Barta's bound for the Heisenberg model on a 16-site fragment of the honeycomb lattice

For 16 spins 1/2, H = Σ Sᵢ·Sⱼ over 17 bonds: 1–3, 2–5, 3–4, 3–6, 4–7, 5–6, 6–8, 7–9, 8–9, 8–11, 9–12, 10–11, 10–13, 11–14, 12–15, 14–15, 14–16. Bound the lowest energy E with total Sᶻ = 1, and the step from E to the lowest energy with Sᶻ = 2.

Bounds are rounded outwards (lower ones down, upper ones up) unless marked “about”. Errors and the step's range come from the printed bounds.

Rotating the sublattice {3,5,7,8,10,12,14} by π about z (Marshall) makes every exchange element −1/2, so E ≥ min Hψ/ψ for any ψ > 0 on the 11,440 configurations with 7 spins down. By Lieb–Mattis the ground state has spin (9 − 7)/2 = 1, so E is its energy. If a counts antiparallel bonds, ψ = 1 has Hψ/ψ = 4.25 − a. As a is at most 17 and averages 17×2×7×9/(16×15) = 357/40, −12.75 ≤ E ≤ −4.675.

Take ψ = tᵃ with t = 1.33. Exchanging an antiparallel bond's spins adds −½t^(the change in a) to the diagonal energy. The worst configuration at each a:
a | configurations | down spins of the worst | Hψ/ψ
17 | 1 | {3,5,7,8,10,12,14} | −4.25 − ½(2t⁻¹ + 4t⁻² + 6t⁻³ + 5t⁻⁴) ≥ −8.207
16 | 2 | {2,3,7,8,10,12,14} | −3.75 − ½(t + t⁻¹ + 6t⁻² + 5t⁻³ + 3t⁻⁴) ≥ −8.029
15 | 15 | {3,4,5,8,10,12,14} | −3.25 − ½(t² + 1 + 3t⁻¹ + 4t⁻² + 3t⁻³ + 3t⁻⁴) ≥ −8.010
14 | 88 | {2,3,6,7,10,12,14} | −2.75 − ½(t² + 1 + 7t⁻¹ + 4t⁻² + t⁻³) ≥ −8.110
13 | 283 | {3,5,6,7,10,12,14} | −2.25 − ½(t⁴ + t + 1 + 5t⁻¹ + 4t⁻² + t⁻³) ≥ −8.203
12 | 700 | {3,4,5,11,12,13,14} | −1.75 − ½(2t² + t + 3 + 5t⁻¹ + t⁻²) ≥ −7.847
11 | 1355 | {3,4,5,10,11,12,14} | −1.25 − ½(t⁴ + t² + 2t + 3 + 3t⁻¹ + t⁻²) ≥ −7.940
10 | 2000 | {2,3,4,10,11,12,14} | −0.75 − ½(t⁴ + 2t² + 3t + 2 + t⁻¹ + t⁻²) ≥ −7.738
9 | 2229 | {1,5,7,9,10,12,16} | −0.25 − ½(t⁴ + 4t² + 2t + 2t⁻¹) ≥ −7.435
8 | 2006 | {1,2,7,8,9,11,14} | 0.25 − ½(t⁴ + 2t³ + 2t² + 2t + 1) ≥ −7.267
7 | 1483 | {3,4,6,8,11,14,15} | 0.75 − ½(t⁴ + 2t³ + 4t²) ≥ −6.705
6 | 848 | {1,3,6,8,11,14,15} | 1.25 − ½(t⁴ + 3t³ + 2t²) ≥ −5.613
5 | 331 | {1,3,6,8,9,12,15} | 1.75 − ½(t⁴ + 4t³) ≥ −4.520
4 | 84 | {1,3,6,8,10,11,13} | 2.25 − ½(2t⁴ + 2t³) ≥ −3.232
3 | 13 | {2,5,6,8,10,11,13} | 2.75 − ½(3t⁴) ≥ −1.944
2 | 2 | {1…7} | 3.25 − ½(t⁴ + t³) ≥ 0.509
So E ≥ −8.207. Raising t worsens the row a = 13, and lowering it a = 17. Numerically, those values of a hold 19% and 10% of the true state's weight.

For comparison, H is the sum of the stars of 2 and 3 bonds around {3,5,7,8,10,12,14}, with the minima −(2 + 2)/4 and −(3 + 2)/4, so E ≥ −4×1 − 3×1.25 = −7.75.

The eigenvector certifies −7.09208 ≤ E ≤ −7.09207. Barta's and Rayleigh's bounds, each optimized, with parameters counted after symmetry and errors relative to that upper end:
  tᵃ (1 parameter): −8.204 (16%) and −6.548 (7.7%)
  a factor per bond and site (17 parameters, 0.2 s): −7.565 (6.7%) and −6.862 (3.2%)
  + pairs at distance 2 (30 parameters, 0.4 s): −7.463 (5.2%) and −6.996 (1.4%)
  + all pairs (63 parameters, 2 s): −7.330 (3.4%) and −7.053 (0.55%)
Rayleigh's best t is about 1.614, and at its unrounded value Barta's bound is about −12.4.

With 6 spins down, such functions give [−6.616, −6.35]. So by them alone the step lies between −6.616 + 7.053 = 0.437 and −6.35 + 7.33 = 0.98. That sector's eigenvector certifies [−6.36904, −6.36903], and the two eigenvectors narrow the difference to [0.72303, 0.72305].